Moment bounds for a ligand-bridged pair of ions of spin 1 and 3/2, with an extra electron

The cluster has six orbitals and eight electrons, with model parameters in eV:
- ion A: orbitals d₁ and d₂ at ε = −7; U = 6, J = 1
- ligand L: orbital p at ε = 0; no interaction
- ion B: orbitals d₁, d₂ and d₃ at ε = −11; U = 6, J = 1
Each atom has Σ εᵢnᵢ + U Σ nᵢ↑nᵢ↓, plus Kanamori's (U − 5J/2)nᵢnⱼ − 2J Sᵢ·Sⱼ + J(c†ᵢ↑c†ᵢ↓cⱼ↓cⱼ↑ + h.c.) for each pair of its orbitals. The hopping −t Σσ (c†ᵢσ cⱼσ + h.c.) has t = 0.6 for A(d₁)–L(p) and B(d₁)–L(p).

E(S) is this finite model's lowest energy with total spin S, measured from −32 eV, the rounded minimum without hopping. Do high-degree operators on single atoms or bilinears between atoms give the better lower bound?

Bounds are rounded outwards (lower ones down, upper ones up). Gaps and percentages come from the printed numbers.

Writing n(s) for n electrons with spin s, the interacting atoms have these lowest energies at and near their fillings:
- A: 1(1/2) at −7; 2(0) at −9; 2(1) at −11; 3(1/2) at −8
- B: 3(1/2) at −21; 3(3/2) at −24; 4(0) at −19; 4(1) at −21; 5(1/2) at −15

Without hopping, a lowest state has 2(1) on A, 2(0) on L and 4(1) on B, at −11 − 21. With it, numerical eigenvectors give E(0) ≤ −0.1823, E(1) ≤ −0.1831 and E(2) ≤ −0.2233. For certified lower bounds we minimize ⟨H⟩ over symmetric moments that make ⟨X†Y⟩ positive semidefinite for X and Y in one list for the whole cluster, in a state annihilated by Σnᵢ − 8, by the total Sᶻ − S and S⁺, and by operators that lead to an impossible sector. The list always has 1, c, c† and the bilinears within each atom.

One route adds the bilinears between atoms, which gives the D, Q and G conditions. The other makes each interacting atom's density matrix positive, and adds the spin-½ parts of its cubic operators c†cc and quintic ones c†c†ccc, with adjoints, in which just one orbital, a hopping one, appears an odd number of times. For example, with A's orbitals numbered in order, the commutator of c₁↑ with that atom's energy is −7c₁↑ + 6n₁↓c₁↑ + 3n₂↑c₁↑ + 4n₂↓c₁↑ − S⁻₂c₁↓ + c†₁↓c₂↓c₂↑. Spin dressing adds Sᶻc↑ + S⁻c↓, with an ion's spin and another atom's hopping electron.

constraints | moments for each S | seconds | E(0) ≥ | E(1) ≥ | E(2) ≥ | gap/|E(1)|
atomic density matrices | 68, 129, 129 | 0.6 | −0.447 | −0.395 | −0.2234 | 116%
those + cubic | 100, 193, 193 | 0.9 | −0.2637 | −0.2706 | −0.2234 | 48%
those + cubic + quintic | 224, 441, 441 | 2.4 | −0.2511 | −0.2606 | −0.2234 | 42%
DQG | 79, 170, 170 | 0.3 | −0.1907 | −0.889 | −0.2234 | 386%
DQG + atomic density matrices | 101, 213, 213 | 0.8 | −0.1841 | −0.2424 | −0.2234 | 32%
both routes | 241, 493, 493 | 2.2 | −0.1827 | −0.2151 | −0.2234 | 17%
both + spin dressing | 309, 648, 648 | 5.6 | −0.1825 | −0.2039 | −0.2234 | 11%

For the triplet, which hopping takes down to −0.183 eV, DQG leaves 9.1 times the gap that the atomic route does. The trial states put the triplet 40.2 meV above the quintet, and the table proves at least 19.4 meV. These are some uncertified optimal moments for S = 1, each rounded on its own, where a hop is Σσ (c†c + h.c.).

mean of | first row | with cubic | DQG | last row | trial state, symmetrized
electrons in A(d₁) | 1.000 | 1.400 | 1.251 | 1.165 | 1.008
electrons in A(d₂) | 1.564 | 1.143 | 1.250 | 1.378 | 2.000
electrons in L(p) | 1.880 | 1.917 | 1.970 | 1.942 | 1.950
electrons in B(d₁) | 1.153 | 1.417 | 1.024 | 1.161 | 1.043
electrons in B(d₂) | 1.201 | 1.062 | 1.253 | 1.177 | 1.000
spin squared on A | 1.295 | 1.321 | 1.314 | 1.320 | 0.740
spin squared on B | 2.773 | 2.804 | 2.765 | 2.847 | 3.674
hop A(d₁)–L(p) | 0.662 | 0.438 | 0.204 | 0.333 | 0.225
hop L(p)–B(d₁) | 0.602 | 0.430 | 0.260 | 0.336 | 0.395
spin product of A and B | −1.000 | −1.054 | −1.042 | −1.093 | −1.215

Scaling every hopping changes the comparison as follows, leaving out S = 2 (within 1 meV throughout).

S | factor | E(S) ≤ | with cubic | gap | DQG | gap
0 | 0.25 | −0.011260 | −0.0155 | 38% | −0.011323 | 0.56%
0 | 0.5 | −0.04516 | −0.0640 | 42% | −0.04605 | 2.0%
0 | 2 | −0.7442 | −1.007 | 35% | −0.7847 | 5.4%
0 | 4 | −2.8530 | −3.437 | 20% | −2.9376 | 3.0%
1 | 0.25 | −0.0117 | −0.0175 | 50% | −0.759 | 6387%
1 | 0.5 | −0.0468 | −0.0696 | 49% | −0.785 | 1577%
1 | 2 | −0.7575 | −1.000 | 32% | −1.309 | 73%
1 | 4 | −2.9422 | −3.310 | 13% | −3.0399 | 3.3%